Lowest level of a quantum-well structure with 250 meV barriers

In this cross-section the outer rectangles reach to infinity. The inner columns are 6, 3 and 3 nm wide, and the inner rows, from the top, 4 and 3 nm high.

  1    2    3    4    5
 [6]  [7]  [8]  [9] [10]
 11  [12] [13] [14]  15
 16   17  [18]  19   20

Brackets mark the well material, with V = 0 and effective mass m = 0.045. Elsewhere V = 250 meV and m = 0.08. Bound the lowest level E of −∇·c∇ + V in the plane, where c = (38.1/m) meV·nm², and its binding energy below the continuum of the quantum wells. Then bound the probabilities of some well-occupied rectangles.

Bounds, including those on the binding energy and probabilities, are rounded outwards (lower ones down, upper ones up). Gaps, binding energies and the probabilities' ranges come from the printed bounds.

In meV and nm, c = 846.7 in the well and 476.3 outside. Motion along any one column or row costs at least that line's one-dimensional lowest level ε.

line | well widths | ε ≥
column 1, 6, 11, 16 | 4 nm | 107.4
column 2, 7, 12, 17 | 7 nm | 59.6
column 3, 8, 13, 18 | unbounded | 0
column 4, 9, 14, 19 | 7 nm | 59.6
column 5, 10, 15, 20 | 4 nm | 107.4
row 1, 2, 3, 4, 5 | no well | 250
row 6, 7, 8, 9, 10 | unbounded | 0
row 11, 12, 13, 14, 15 | 12 nm | 29.3
row 16, 17, 18, 19, 20 | 3 nm | 136

The outermost lines put the continuum's edge between 107.449 and 107.450. With ε as the potential along the other axis, and the smaller c throughout, the adiabatic bound is E ≥ 51.5 by columns and 54.2 by rows. Hard walls around a 12×7 nm rectangle give E ≤ 846.7×193π²/7056 ≤ 228.6, too high to show binding.

Hersch's method gives each shared border its own number p, and adds p∫ψ² over that border to the energy on one side and −p∫ψ² on the other, which changes nothing in total. Each rectangle then separates into intervals with these Robin coefficients at their ends (c∂ψ/∂n + pψ = 0), and E is at least the lowest rectangle's level. The table gives each interval's two coefficients and its ground state, with rounded constants and coordinates measured within the rectangle, and adds up the exact levels, each rounded down.

rectangle | x ends: ground state | y ends: ground state | level ≥
1 | (open, −68): exp(0.143x) | (−282, open): exp(−0.592y) | 250 − 9.8 − 167.0 = 73.2
2 | (68, −4): cos(0.129x − 0.84) | (−296, open): exp(−0.622y) | 250 + 7.8 − 184.0 = 73.8
3 | (4, 30): cos(0.151x − 0.056) | (−298, open): exp(−0.626y) | 250 + 10.8 − 186.5 = 74.3
4 | (−30, 64): cos(0.120x + 0.48) | (−296, open): exp(−0.622y) | 250 + 6.8 − 184.0 = 72.8
5 | (−64, open): exp(−0.134x) | (−282, open): exp(−0.592y) | 250 − 8.7 − 167.0 = 74.3
6 | (open, −150): exp(0.177x) | (198, 282): cos(0.343y − 0.60) | −26.6 + 99.3 = 72.7
7 | (150, −6): cos(0.141x − 0.90) | (20, 296): cos(0.257y − 0.092) | 16.8 + 55.9 = 72.7
8 | (6, 60): cos(0.157x − 0.045) | (8, 298): cos(0.249y − 0.038) | 20.7 + 52.2 = 72.9
9 | (−60, 146): cos(0.140x + 0.47) | (20, 296): cos(0.257y − 0.092) | 16.6 + 55.9 = 72.5
10 | (−146, open): exp(−0.172x) | (190, 282): cos(0.340y − 0.58) | −25.2 + 97.7 = 72.5
11 | (open, −216): exp(0.454x) | (250, −198): sinh(0.407y + 1.0) | 250 − 98.0 − 78.8 = 73.2
12 | (216, −20): sin(0.148x + 0.53) | (246, −20): cos(0.253y − 0.85) | 18.5 + 54.4 = 72.9
13 | (20, 70): cos(0.184x − 0.13) | (172, −8): cos(0.228y − 0.73) | 28.5 + 44.1 = 72.6
14 | (−70, 220): cos(0.178x + 0.43) | (202, −20): cos(0.232y − 0.80) | 26.9 + 45.7 = 72.6
15 | (−220, open): exp(−0.462x) | (198, −190): sinh(0.397y + 1.9) | 250 − 101.7 − 75.2 = 73.1
16 | (open, −148): exp(0.311x) | (open, −250): exp(0.525y) | 250 − 46.0 − 131.3 = 72.7
17 | (148, −152): cosh(0.319x + 2.1) | (open, −246): exp(0.517y) | 250 − 48.6 − 127.1 = 74.3
18 | (152, 208): cos(0.357x − 0.47) | (open, −172): exp(0.203y) | 107.6 − 35.0 = 72.6
19 | (−208, 212): sinh(0.436(3−x) + 2.3) | (open, −202): exp(0.424y) | 250 − 90.6 − 85.7 = 73.7
20 | (−212, open): exp(−0.445x) | (open, −198): exp(0.416y) | 250 − 94.4 − 82.4 = 73.2

Hence E ≥ 72.5, set by rectangles 9 and 10. Subdividing tightens this. Each row below uses the optimal p on its grid for the lower bound, and Rayleigh–Ritz with piecewise biquadratic functions for the upper one. Those end in exponential tails.

parts per inner side | per open side | numbers p | lower | upper | gap/binding | time
1 | 1 | 31 | 72.93 | 78.30 | 16% | 9 ms
2 | 2 | 142 | 74.35 | 75.04 | 2.1% | 30 ms
4 | 4 | 604 | 74.63 | 74.80 | 0.52% | 80 ms
8 | 8 | 2488 | 74.732 | 74.773 | 0.13% | 0.4 s
16 | 17 | 10676 | 74.759 | 74.770 | 0.034% | 1.9 s

It binds by 32.679 to 32.691 meV (the table divides by the first), where the adiabatic bound allows 53.3 and the certificate 35.0.

Add a potential ±v where the ground state has probability P. As a trial state it gives E(±v) ≤ E ± vP, so with E ≤ 74.770, Hersch's lower bounds on E(+v) and E(−v) confine P.

place | v | E(+v) ≥ | E(−v) ≥ | proved range of P | best trial state
7 | 5 | 75.743 | 73.676 | 19.4% to 21.9% | 20.7%
12 | 5 | 75.444 | 73.996 | 13.4% to 15.5% | 14.5%
8 | 5 | 75.393 | 74.055 | 12.4% to 14.3% | 13.4%
13 | 5 | 75.260 | 74.193 | 9.8% to 11.6% | 10.7%
the barrier | 5 | 75.332 | 74.120 | 11.2% to 13.0% | 12.1%